Weighted clusters for the SU(4) Heisenberg model on the J₁–J₂ triangular lattice, J = (1, 0.6)

SU(4) spins, each with four colours, sit on the infinite J₁–J₂ triangular lattice. Its 2D cell has one site (A), and A(1,0) is A shifted by (1,0) cells. Each cell's six bonds form two symmetry classes:
class 1, J₁ = 1: A–A(1,0), A–A(0,1), A–A(1,−1) (first neighbours, making a connected net)
class 2, J₂ = 0.6: A–A(1,1), A–A(2,−1), A–A(1,−2) (second neighbours, making separate nets)
H = Σ J Pᵢⱼ counts each bond once. Pᵢⱼ swaps two sites' colours. Bound the ground-state energy per site, e.

Bounds are rounded outwards (lower ones down, upper ones up), and a tiny safety margin can shift even round values. Unless stated otherwise, gaps and percentages come from the printed numbers.

Let p₁, p₂ be the means of ⟨P⟩ over each class. Then e = 3p₁ + 1.8 p₂. The contents of Young diagrams with at most four rows show 6p₁ ≥ −3 on a six-arm star (A, A(1,0), A(−1,0), A(0,1), A(0,−1), A(1,−1), A(−1,1)) and 6p₁ + 6p₂ ≥ −3 on a twelve-arm star. Multiplying by 0.2 and 0.3 and summing gives e ≥ −1.5000.

Any state bounds e from above. These repeat a unit along the given cell vectors, perhaps with commuting or disjoint gates on top, so that interval arithmetic can evaluate them on the infinite lattice.
optimized unit | repeated by | e ≤
four unentangled spins | (2,0) (0,2) | 10⁻⁶
one 8-site cluster | (2,0) (2,−4) | −0.6032
one 8-site cluster joined by four 2-site gates | (2,0) (2,−4) | −0.6032

For Anderson's cluster bound, spread one cell's total couplings, 3 for p₁ and 1.8 for p₂, over the matching terms in a cluster, to make an operator W. Averaged over its symmetry copies, ⟨W⟩ = e in the ground state, so e ≥ λ for its lowest eigenvalue λ. The weights can be tuned, and other terms added with weights that cancel over equivalent places, since neither changes that average. These are five of 38 clusters tried with tuned weights, each the best trade-off of bound and simplicity in its size range, except III, picked as a weaker contrast:
I, A with four of its twelve neighbours: A, A(−1,0), A(0,−1), A(−1,1), A(1,0)
II, a class-1 triangle with three of its 18 neighbours: A, A(1,0), A(0,1), A(1,1), A(1,−1), A(−1,1)
III, a class-2 triangle with three of its 22 neighbours: A, A(1,1), A(−1,2), A(1,0), A(−1,1), A(0,2)
IV, a tetrahedron with four of its 20 neighbours: A, A(1,0), A(0,1), A(1,1), A(2,0), A(1,−1), A(−1,1), A(0,2)
V, a tetrahedron with six of its 20 neighbours: A, A(1,0), A(0,1), A(1,1), A(2,−1), A(−1,2), A(2,0), A(1,−1), A(−1,1), A(0,2)

The table has certified lower bounds on e, with the number of free weights in brackets. The gap is from a row's best bound to the best trial state's energy, relative to 1.8032, that state's depth below the infinite-temperature energy 1.2.
cluster | sites | bonds by class | equal weights | tuned weights | added pair terms | added three-site terms | gap | seconds
I | 5 | 6+3 | −3.2179 | −2.7845 (4) | none free | −2.7845 (6) | 121% | 0.2
II | 6 | 9+3 | −2.4001 | −2.3964 (1) | none free | −2.3964 (2) | 99% | 0.2
III | 6 | 6+6 | −2.6434 | none free | none free | none free | 113% | 0.1
IV | 8 | 13+7 | −2.1705 | −1.9019 (5) | −1.8978 (6) | −1.7542 (14) | 64% | 0.9
V | 10 | 19+11 | −1.9433 | −1.7325 (8) | −1.7141 (11) | not run | 62% | 7
On V, tuned weights close 16% of the gap from −1.9433 and added pair terms 1.4%.

Number the sites of V from 1 to 10. Each row's terms share its weight evenly.
for | terms | equal weight | mean in a ground state of that W | tuned weight
p₁ | 1–2, 1–3, 2–4, 3–4 | 12/19 | −0.327 | 1.119
p₁ | 1–8, 1–9, 4–7, 4–10 | 12/19 | −0.265 | 0.098
p₁ | 2–3 | 3/19 | −0.064 | 0.197
p₁ | 2–5, 3–6 | 6/19 | −0.758 | 0.168
p₁ | 2–7, 2–8, 3–9, 3–10 | 12/19 | −0.388 | 1.175
p₁ | 5–7, 5–8, 6–9, 6–10 | 12/19 | −0.536 | 0.243
p₂ | 1–4 | 9/55 | −0.411 | 0.048
p₂ | 1–5, 1–6, 4–5, 4–6 | 36/55 | −0.440 | 0.271
p₂ | 2–9, 2–10, 3–7, 3–8 | 36/55 | −0.247 | 1.484
p₂ | 7–8, 9–10 | 18/55 | −0.669 | −0.003
Equal weights let p₁ be −0.758 on 2–5 but −0.064 on the equivalent 2–3. Tuning gives these two terms the weights 0.084 and 0.20, and both means become −0.257 in a mixture of the tuned W's lowest states. For the Young diagrams [3,3,2,2], [4,2,2,2], [3,3,3,1], [4,3,2,1], [5,2,2,1], W's lowest levels are −1.7325, −1.7109, −1.6723, −1.6060, −1.5033, and no other sector goes below the least of them. With these rounded weights, interval Cholesky factorization proves W ≥ −1.7325, so e ≥ −1.7325.

That optimum still tells apart operators that the lattice makes equivalent. Added terms equalize the sets (a) and (b) in turn.
set | added terms | mean just before its turn | weight
(a) | P on 1–7, 1–10, 4–8, 4–9 | 0.796 | 0.049
(a) | P on 2–6, 3–5 | 0.805 | 0.065
(a) | P on 7–10, 8–9 | 0.624 | −0.114
(b) | P on 5–9, 5–10, 6–7, 6–8 | 0.080 | 0.066
(b) | P on 7–9, 8–10 | −0.141 | −0.066
The ten earlier weights are now 1.073, 0.303, 0.142, 0.118, 1.09, 0.274, 0.162, 0.344, 1.285, 0.009. With this rounding, W ≥ −1.7142, so e ≥ −1.7142, a gain of 0.0183. With unrounded weights, the two steps bring 47% and 53% of the gain. The table's −1.7141 comes from a separate certificate, with the weights tuned to seven decimals.

No cluster here improves on the −1.5000 worked out above. So −1.5000 ≤ e ≤ −0.6032, which is 0.6032 to 1.5000 below the unentangled state's 0.
uncertified mean | optimum of cluster V | best trial state | difference × coefficient in e
p₁ | −0.2745 | −0.2714 | 0.0093
p₂ | −0.4947 | 0.1171 | 1.1012
The last column adds up to 1.1105, which differs from cluster V's gap of 1.1109 owing to rounding.

Retuning cluster IV, without added terms, at other values of J₂ gives these bounds, beside its uncertified means:
J₂ | e ≥ | p₁ | p₂
0 | −1.6240 | −0.54 | 0.23
0.2 | −1.5461 | −0.52 | 0.03
0.4 | −1.6218 | −0.42 | −0.30
0.8 | −2.3741 | −0.08 | −0.89
1 | −2.9257 | −0.04 | −0.93
1.4 | −4.0600 | −0.01 | −0.96
Used as a trial state at another J₂, the original ground state has energy e + (3p₂)(J₂ − 0.6), which can't be below that row's bound. Since e ≤ −0.6032, J₂ = 0 gives p₂ ≤ (−1.6240 + 0.6032)/(−1.8) ≤ 0.568.